Rydberg blockade on a 20-site patch of the honeycomb lattice, at detuning Δ = 0

20 atoms sit on a triangular grid of spacing 1 (dots are empty):
 .   .   1   .   .
   2   3   .   4   5
 6   .   7   8   .
   9  10   .  11  12
13   .  14  15   .
  16  17   .  18  19
 .   .  20   .   .
A radius of 1.9 blockades 59 pairs. No such pair may be doubly excited. In units of half the Rabi frequency, H = −Σ σˣᵢ − Δk on the allowed configurations, where k counts excited atoms and Δ = 0. Bound the lowest energy E₀.

Bounds, including those on Hψ/ψ, ⟨k⟩ and the cliques' levels, are rounded outwards (lower ones down, upper ones up). Widths come from the printed bounds.

Keeping the blockade only inside the cliques {1,2,3,7}, {4,5}, {6,9,10,13}, {8,11,12,15}, {14,16,17,20}, {18,19} enlarges the space, which can only lower the energy. Each clique is then a superatom whose drive grows as √size, with lowest level −√4 = −2 and −√2 > −1.415, so E₀ ≥ −4×2 − 2×1.415 = −10.83.

Off-diagonal elements are ≤ 0, so E₀ ≥ min Hψ/ψ for any ψ > 0 (Barta). The N(k) configurations with k excitations leave at most F(k) atoms free to be excited. Take ψ = 0.56ᵏ. Then Hψ/ψ (last column) is lowest for an excited set that leaves the most free:
k | N | such a set | its free atoms | F | −k/0.56 − 0.56F ≥
0 | 1 | {} | {1…20} | 20 | −11.2
1 | 20 | {5} | {1,2,3,6,7,9,10,11,13…20} | 16 | −10.75
2 | 131 | {5,19} | {1,2,3,6,7,9,10,11,13,14,16,17,20} | 13 | −10.86
3 | 350 | {5,11,19} | {1,2,3,6,9,10,13,16,17,20} | 10 | −10.96
4 | 381 | {1,5,11,19} | {6,9,10,13,16,17,20} | 7 | −11.07
5 | 147 | {1,5,11,19,20} | {6,9,10,13} | 4 | −11.17
6 | 16 | {1,5,6,11,16,19} | {} | 0 | −10.72
So this ψ gives E₀ ≥ −11.20. From above, ψ = 0.5ᵏ weights the rows by N×0.25ᵏ ≈ 1, 5, 8.19, 5.47, 1.49, 0.144, 0.00391. The unrounded weights give ⟨k⟩ ≥ 2.088, so E₀ ≤ −(2/0.5)⟨k⟩ ≤ −8.35.

Now let ψ be any function of k. Barta gives E₀ ≥ −10.97 if every ratio r(k) = ψ(k+1)/ψ(k) has F(k)r(k) ≤ 10.97 − k/r(k−1). Rounding each down:
  r(0) = 10.97/20 → 0.548
  r(1) = (10.97 − 1/0.548)/16 → 0.571
  r(2) = (10.97 − 2/0.571)/13 → 0.574
  r(3) = (10.97 − 3/0.574)/10 → 0.574
  r(4) = (10.97 − 4/0.574)/7 → 0.571
  r(5) = (10.97 − 5/0.571)/4 → 0.553
and finally 10.97 − 6/0.553 ≈ 0.12 ≥ 0. This is a tridiagonal eigenproblem with squared off-diagonals (k+1)F(k) = 20, 32, 39, 40, 35, 24. Rayleigh's upper bound replaces F(k) by its mean (k+1)N(k+1)/N(k), giving 20, 2²×131/20 ≈ 26.2, 3²×350/131 ≈ 24.0, 4²×381/350 ≈ 17.4, 5²×147/381 ≈ 9.65, 6²×16/147 ≈ 3.92.

Or each excited atom brings its own factor:
atoms | neighbours | factor | true occupation ≈
5, 19 | 5: {4,8,12} | 0.67 | 0.28
1, 20 | 1: {2,3,4,7} | 0.53 | 0.18
2, 16 | 2: {1,3,6,7,9} | 0.53 | 0.10
4, 18 | 4: {1,5,7,8,11} | 0.63 | 0.08
6, 13 | 6: {2,3,9,10,13} | 0.5 | 0.12
12 | 12: {5,8,11,15,19} | 0.63 | 0.07
3, 17 | 3: {1,2,6,7,8,10} | 0.53 | 0.09
9 | 9: {2,6,7,10,13,14,16} | 0.5 | 0.08
11 | 11: {4,7,8,12,14,15,18} | 0.55 | 0.16
8, 15 | 8: {3,4,5,7,10,11,12,15} | 0.39 | 0.04
7, 14 | 7: {1,2,3,4,8,9,10,11,14} | 0.39 | 0.04
10 | 10: {3,6,7,8,9,13,14,15,17} | 0.5 | 0.06
Of the 1046 configurations, none is worse than the first of these three:
  {3,5,9,11,17,19} excited, none free: −2/0.53 − 2/0.67 − 1/0.5 − 1/0.55 ≥ −10.577
  {2,5,10,11,16,19} excited, none free: −2/0.53 − 2/0.67 − 1/0.5 − 1/0.55 ≥ −10.577
  {1,5,9,11,17,19} excited, none free: −2/0.53 − 2/0.67 − 1/0.5 − 1/0.55 ≥ −10.577
So E₀ ≥ −10.577, against −11.20 with one factor.

Barta's and Rayleigh's bounds, each optimized separately, with parameters counted after symmetry and widths relative to the 8.6054 that driving provably gains:
  ψ(k), from the two tridiagonal eigenvalues (6 parameters): [−10.9629, −8.3919], 30%
  a factor per excited atom (12 parameters): [−10.5298, −8.5495], 23%
  × a function of k (17 parameters): [−9.6589, −8.5649], 13%
  × a factor per free atom (29 parameters, 0.2 s): [−8.8065, −8.6022], 2.4%
  × pair factors at distance 2 in the blockade graph (69 parameters, 0.6 s): [−8.7032, −8.6034], 1.2%
  eigenvector (all 1046 configurations): [−8.6055, −8.6054]

Elsewhere ψ(k) gives [−4.19, −3.81] at Δ = −4, [−18.79, −14.48] at Δ = 2 and [−121.19, −120.19] at Δ = 20. For large Δ the ends approach −6Δ − 24/Δ and −6Δ − 3.92/Δ.